Is there a gap in a qutrit chain with the moves 01 ↔ 20, 02 ↔ 10 and 21 ↔ 22?

Each site of an infinite chain has the states |0⟩, |1⟩, |2⟩, and H = Σhᵢ, where hᵢ acts on 2 consecutive sites as P₁ + P₂ + P₃ + 2P₄, with orthogonal projectors on
P₁: 2|01⟩ − 3|20⟩
P₂: |02⟩ − |10⟩
P₃: 2|21⟩ − |22⟩
P₄: the span of |11⟩, |12⟩
Bound Δ, the infimum of the positive spectrum over all finite defects and domain walls between zero-energy states.

All bounds are rounded outwards (lower ones down, upper ones up). The percentage width comes from the printed bounds, as does the factor after “at least”, which is rounded down.

The moves conserve the count N(1) + N(2). Up to period 3, the repeating pattern on which no term acts is 0.

Upper bounds. H maps a finite defect in such patterns only to other shapes and positions of it, and any positive level among these is at least Δ (z is the Bloch phase per step, tried at ±1). A search of hundreds of defects for low levels gave this example:
- …000 1 000… and …000 2 000… form a closed class, which travels in steps of 2. On it 26H = [[21,−12−13z⁻¹], [−12−13z,31]]. At z = 1 the lowest level is (26 − 5√26)/26 ≤ 0.0194194.

On 3 sites, h₁+h₂ splits the strings on which it acts into connected classes:
001 020 100: [[8,−12,0], [−12,31,−13], [0,−13,13]]/26, characteristic polynomial x(26x² − 52x + 17), eigenvalues 0, (26 − 3√26)/26, (26 + 3√26)/26
002 010 200: [[13,−13,0], [−13,21,−12], [0,−12,18]]/26, characteristic polynomial x(13x² − 26x + 11), eigenvalues 0, (13 − √26)/13, (13 + √26)/13
011 012 201 202 210 220: [[300,0,−60,0,0,0], [0,300,0,−60,0,0], [−60,0,130,0,0,−60], [0,−60,0,155,−65,0], [0,0,0,−65,169,−52], [0,0,−60,0,−52,116]]/130, eigenvalues 0.300, 0.712, 1.24, 1.78, …
021 022 101 102 110 120: [[169,−52,−65,0,0,0], [−52,91,0,−65,0,0], [−65,0,105,0,0,−60], [0,−65,0,130,−65,0], [0,0,0,−65,325,0], [0,0,−60,0,0,350]]/130, characteristic polynomial 52x⁶ − 468x⁵ + 1597x⁴ − 2567x³ + 1959x² − 621x + 56, eigenvalues 0.145, 0.495, 1.16, 1.72, …
111 (and 1 more with this spectrum): 4
121 122: [[14,−2], [−2,11]]/5, eigenvalues 2, 3
211 212 221 222: [[14,0,−2,0], [0,14,0,−2], [−2,0,5,−2], [0,−2,−2,2]]/5, characteristic polynomial (5x² − 15x + 2)(5x² − 20x + 16), eigenvalues (15 − √185)/10, (10 − 2√5)/5, (15 + √185)/10, (10 + 2√5)/5

Lower bounds. Let εₘ be the least nonzero level of m consecutive terms with open ends. Terms more than 1 apart commute, so their products are ≥ 0, and ‖h‖ ≤ 2. Squaring the block and adding its translates, as Knabe did, then gives Δ ≥ (mεₘ − 2)/(m − 1), which no length below makes positive. More flexibly, a semidefinite program makes Σᵢⱼhᵢhⱼ/(m − |i − j|) − γΣhᵢ/m + Y⊗1 − 1⊗Y ≥ 0 on the block, where Y acts on the excited states of m − 1 terms, within each class of strings that they connect. Over all translates Y cancels and only distant products are missing, so H² ≥ γH and Δ ≥ γ.
m | largest matrix | εₘ ≥ | in the class of | unknowns in Y | γ | seconds
2 | 6 | 0.1398 | 211 | 5 | fails (≈ −0.76) | 0.02
3 | 16 | 0.1342 | 0021 | 63 | fails (≈ −0.0012) | 0.03
4 | 40 | 0.1164 | 00021 | 491 | 0.0194193 | 0.2
5 | 120 | 0.1034 | 000021 | – | not run | 0.03

What mattered at m = 4. Each version of that inequality is limited by a worst block state (uncertified), whose products at distance 0, 1, … add up to about the best γ, in units of its energy. With Y = 0 it has 6, 22, 35, 37% of its energy on successive terms, whereas Y forces equal shares.
version | % of its energy in the leading parts of h | products by distance | γ
Y = 0 | P₂: 42, P₄: 30, P₁: 27, P₃: 1 | 1.296, −1.649, 0.144, 0.004 | none
no products beyond distance 1 | P₁: 53, P₂: 31, P₄: 15, P₃: 1 | 1.153, −1.330 | none
full | P₁: 50, P₂: 50 | 1.0000, −0.9806, ≈0, ≈0 | 0.0194193

So 0.0194193 ≤ Δ ≤ 0.0194194, a width of under 0.001% of the upper bound. The level ε₅ exceeds Δ by a factor of at least 5.3.